Temple's bound for H₈⁷⁺ as a square antiprism

Nuclei 1–4 (charge 1) are at height z = 1.25, 1.75 from the z axis, at azimuths 0°, 90°, 180° and 270°; nuclei 5–8 (charge 1) are at height z = −1.25, 1.75 from the z axis, at azimuths 45°, 135°, 225° and 315°. They are held fixed. An electron in ℝ³, at distances r₁, …, r₈ from them, has H = −½Δ − 1/r₁ − … − 1/r₈ in atomic units. We enclose its ground energy E from a trial function's mean ⟨H⟩ and variance σ².

Bounds are rounded outwards (lower ones down, upper ones up), and gaps come from the printed numbers. Each basis's ⟨H⟩ and Eckart's numerator are rounded up, and ρ and Eckart's denominator down.

The point group D₄d makes all 8 sites equivalent. The distances, which the sums use unrounded, are
site | to 1 | to 2 | to 3 | to 4 | to 5 | to 6 | to 7 | to 8 | others' charge/distance, summed | ⟨H⟩ in its 1s orbital
1 | 0 | 2.47 | 3.5 | 2.47 | 2.84 | 4.09 | 4.09 | 2.84 | 2.29 | −2.76

The ground state has no node, so the group leaves it unchanged, and all trial functions below are invariant too. If ρ is at most the next level of that symmetry, then ⟨(H−E)(H−ρ)⟩ ≥ 0, so E ≥ ⟨H⟩ − σ²/(ρ − ⟨H⟩) once ⟨H⟩ < ρ. Birman–Schwinger with N Sturmian shells on each of the 8 sites and a bounded tail certifies these floors under the first three such levels:
N | lowest | second | third | time
2 | −5.58 | −4.19 | −4.07 | 30 ms
4 | −3.42 | −2.51 | −2.27 | 30 ms
6 | −3.31 | −2.21 | −2.10 | 30 ms
8 | −3.30 | −2.19 | −2.10 | 60 ms
12 | −3.29 | −2.18 | −2.10 | 0.3 s
19 | −3.285 | −2.176 | −2.091 | 7.7 s
So take ρ = −2.18.

As a first trial function u, add up
10e^(−0.4rᵢ²) + 6e^(−2.5rᵢ²) for i = 1–8.
With T = −½Δ and V = T − H, normalized u has ⟨T⟩ = 0.325, ⟨V⟩ = 3.464, ‖Tu‖² = 0.473, 2⟨Tu,Vu⟩ = 3.082 and ⟨V²⟩ = 12.845. So ⟨H⟩ is in [−3.139, −3.138] and σ² = ‖Hu‖² − ⟨H⟩² ≈ 0.473 − 3.082 + 12.845 − 9.852, from unrounded integrals, is at most 0.385, which gives E ≥ −3.139 − 0.385/0.958 ≥ −3.55.

Now give each site Gaussians with exponents 0.02×2.5ʲ, j = 0–31 for s, 1–10 for p, 1–6 for d and 2–4 for f, and keep their combinations of that symmetry; the interval integrals take 18 s. Temple uses the Ritz vector, and Lehmann's bound is Temple's maximized over the basis, which grows in j or in angular momentum, whichever gives the smaller σ². The split is the percentage of σ² within 0.12 of a site, from 0.12 to 1.2, and beyond 1.2 (uncertified).
basis | size | ⟨H⟩ | σ² ≤ | split | Temple | Lehmann | its gap/(−E)
s, j≤3 | 4 | −3.116 | 0.478 | 23/45/32 | −3.63 | −3.58 | 14%
sp, j≤3 | 10 | −3.231 | 0.277 | 32/51/17 | −3.50 | −3.48 | 7.6%
sp, j≤6 | 19 | −3.269 | 0.191 | 71/15/14 | −3.45 | −3.42 | 4.6%
sp, j≤10 | 31 | −3.2706 | 0.0655 | 50/9/41 | −3.331 | −3.320 | 1.5%
spd, j≤10 | 49 | −3.2841 | 0.0315 | 96/1/3 | −3.313 | −3.305 | 0.64%
spd, j≤15 | 54 | −3.28416 | 0.00414 | 79/3/18 | −3.2880 | −3.2878 | 0.11%
spd, j≤20 | 59 | −3.284165 | 0.00123 | 27/11/62 | −3.28528 | −3.28488 | 0.022%
spdf, j≤20 | 71 | −3.284378 | 0.000349 | 94/2/4 | −3.28470 | −3.28469 | 0.0095%
spdf, j≤25 | 76 | −3.2843780 | 5.68×10⁻⁵ | 62/11/27 | −3.284430 | −3.284425 | 0.0014%
spdf, j≤31 | 82 | −3.2843780 | 2.58×10⁻⁵ | 16/24/60 | −3.284402 | −3.284397 | 0.00058%
In the last row Temple's bound is 2.58×10⁻⁵/1.10 ≈ 2.3×10⁻⁵ under ⟨H⟩, and beats the Sturmian floor −3.285.

Raising the top exponent from 191 to 18626 divides σ² by 7.6 and lifts Temple's bound by 0.025, while the unrounded ⟨H⟩ moves by 6×10⁻⁶.

Leaving out some of the 82 functions moves the two unrounded bounds as follows:
left out | ⟨H⟩ rises by | Lehmann falls by
j>10 | 6.1×10⁻⁶ | 0.0093
exponents up to 0.05 | 8.5×10⁻⁷ | 1.9×10⁻⁶
p | 0.0029 | 0.0061
d | 0.0057 | 0.00056
f | 0.00021 | 0.00014

The second level's floor from N = 2, −4.19, is under E itself and can't serve as ρ. With ρ = −2.51 from N = 4, Temple's last gap would be 3.3×10⁻⁵ in place of 2.3×10⁻⁵. Ignoring symmetry, ρ couldn't exceed the first excited level, about −2.867 (uncertified), which would widen the gap at least 2.6-fold. Lehmann's method with two levels under ρ = −2.1 gives E ≥ −3.284397, no gain. Its floor for the second level of this symmetry is no better than the Sturmian one, which, with the second Ritz value, puts that level in [−2.1760, −2.1743], which is [1.1083, 1.1101] above E. By Eckart's inequality, at most (⟨H⟩ − E)/(ρ − E) ≤ 1.9×10⁻⁵/1.10 ≤ 1.8×10⁻⁵ of the last Ritz vector's squared norm lies outside the true state. Altogether −3.284397 ≤ E ≤ −3.284378.